Degenerate orbitals and ferromagnetism on a graph of eight sites and twelve bonds

N electrons have the one-particle Hamiltonian T for each spin, and a repulsion U > 0 on every site. Find the lowest eigenvalue E₀ and all ground states for
  T = (c₁†c₂ + c₁†c₃ + c₂†c₄ + c₃†c₄ − c₃†c₅ + c₃†c₆ − c₄†c₅ + c₄†c₆ − c₅†c₆ − c₅†c₇ + c₆†c₈ + c₇†c₈ + h.c.); N = 2

With b = c₁ + c₂, c₁ + c₃, c₂ + c₄, c₃ + c₄ − c₅ + c₆, c₅ − c₇, c₆ + c₈, c₇ + c₈, Σ b†b has T's hoppings and the diagonal (2, 2, 2, 2, 2, 2, 2, 2). So T = Σ b†b − 2Σ c†c, and as the squares and the repulsion are nonnegative, E₀ ≥ −2N = −4. Equality requires that no site is doubly occupied, and that all electrons are in orbitals that every b annihilates. These are spanned by
  φ₁ = (1, −1, −1, 1, 0, 0, 0, 0)
  φ₂ = (0, 0, 0, 0, −1, −1, −1, 1)
Filling each with spin up reaches the bound. Sites 4 and 8 belong to one orbital each, so in a ground state each orbital has just one electron. Where two orbitals overlap, avoiding double occupancy then makes their spins symmetric (Mielke and Tasaki). No two orbitals overlap. That leaves free spins 1/2 and 1/2, or 4 ground states, at E₀ = −4.